An exciton in a square quantum well

An electron and a hole with m_h/m_e = 1 lie between hard walls at z = 0 and 0.75. With p their relative momentum in the plane and r their distance, H = ½p² − 0.25∂²/∂z_e² − 0.25∂²/∂z_h² − 1/r, in effective atomic units. In the continuum, enclose E, the lowest level with L_z = −1 that is even about the midplane, measured from (8/9)π².

Bounds are rounded outwards (lower ones down, upper ones up), with the costs Δ rounded down, and θ and the lowest K up. Percentages come from the printed bounds, and the one after “at most” is rounded up.

With ρ the distance in the plane, 1/r ≤ 1/ρ gives the two-dimensional level n = 3/2, E ≥ −2/9.

Subband n is sin(nπz/0.75). The next six pairs of electron and hole subbands of even parity, (2, 2), (1, 3), (3, 1), (3, 3), (2, 4) and (4, 2), cost 3, 4, 4, 8, 9 and 9 times (8/9)π² more than the lowest, or at least Δ = 26.3, 35, 35, 70.1, 78.9 and 78.9. Hydrogen's level n = 2 gives ⟨1/r⟩ ≤ √(2⟨K⟩)/2 for the whole kinetic energy K. The ratio of that bound to K's excess over the threshold falls as K grows. So in the higher subbands it is greatest at their lowest K, about 35.1, where it's √70.2/52.6 ≤ θ = 0.16. So 0.84Δ is left after the attraction. Let V(ρ) be the elements of 1/r from the lowest subband, with V₁ the diagonal one. Keeping that subband alone, the planar well of depth V₁ bounds E from above. Completing a square with each higher subband's remaining cost gives the deeper well W = V₁ + ΣV²/(0.84Δ), which bounds it from below. The table shows three of the V. Its W sums five, unrounded, and charges the rest of the variance to the sixth Δ.
ρ | 1/ρ | V₁ | V to (2, 2) | V to (1, 3) | V to (3, 1) | variance of 1/r | W | 0.99/ρ + 0.003
0.03 | 33.3 | 10.7 | 4.3 | −2.2 | −2.2 | 73 | 12.5 | 33.0
0.06 | 16.7 | 8.03 | 2.6 | −1.4 | −1.4 | 20 | 8.62 | 16.5
0.1 | 10.0 | 6.19 | 1.6 | −0.87 | −0.87 | 5.9 | 6.38 | 9.90
0.2 | 5.00 | 3.97 | 0.64 | −0.35 | −0.35 | 0.75 | 4.00 | 4.95
0.4 | 2.50 | 2.29 | 0.17 | −0.096 | −0.096 | 0.048 | 2.29 | 2.48
0.7 | 1.43 | 1.38 | 0.043 | −0.025 | −0.025 | 0.0031 | 1.38 | 1.42
1 | 1.00 | 0.983 | 0.016 | −0.0095 | −0.0095 | 4.5e-4 | 0.983 | 0.993
2 | 0.500 | 0.498 | 0.0022 | −0.0013 | −0.0013 | 8.4e-6 | 0.498 | 0.498
4 | 0.250 | 0.250 | 2.8e-4 | −1.7e-4 | −1.7e-4 | 1.4e-7 | 0.250 | 0.251
8 | 0.125 | 0.125 | 3.6e-5 | −2.1e-5 | −2.1e-5 | 2.2e-9 | 0.125 | 0.127
The last column is proved to exceed W, so E ≥ −0.003 − 0.99²/(2·1.5²) ≥ −0.221. The mean squared separation along z is 0.5625·(1/6 − 1/π²) ≈ 0.0368, so far out V₁ ≈ 1/ρ − 0.0184/ρ³.

Fine staircases put V₁'s level between −0.2175643 and −0.2175027, so E ≤ −0.2175027. All the V² add up to the variance of 1/r in the lowest subband, so W's sum can stop after a few terms, with the remainder charged to the next Δ:
terms | next Δ | lower | gap/binding | seconds
0 | 26.3 | −0.2176008 | 0.045% | 0.7
1 | 35 | −0.2175966 | 0.043% | 0.6
2 | 35 | −0.2175966 | 0.043% | 0.7
3 | 70.1 | −0.2175947 | 0.042% | 0.7
5 | 78.9 | −0.2175946 | 0.042% | 0.7
So one subband misses at most 0.043% of the binding energy, which is taken at the upper bound. The staircases' own error is 67% of the last gap.

The one-subband state has ⟨ρ⟩ ≈ 3.07 and ⟨V₁⟩ ≈ 0.427, and ⟨V²⟩/Δ is 4.0e-4/26.3 ≈ 1.5e-5 for (2, 2), 1.3e-4/35 ≈ 3.7e-6 for (1, 3), 1.3e-4/35 ≈ 3.7e-6 for (3, 1), 5.4e-5/70.1 ≈ 7.7e-7 for (3, 3) and 1.1e-5/78.9 ≈ 1.4e-7 for (2, 4) (uncertified).

Scaling the width, with each E measured from its own subband:
width | θ | lower | upper | gap/binding
0.225 | 0.048 | −0.2216982 | −0.2216334 | 0.029%
0.45 | 0.096 | −0.2202832 | −0.2202147 | 0.031%
0.6 | 0.13 | −0.2190254 | −0.2189490 | 0.035%
0.75 | 0.16 | −0.2175946 | −0.2175027 | 0.042%
0.9 | 0.2 | −0.216042 | −0.215923 | 0.055%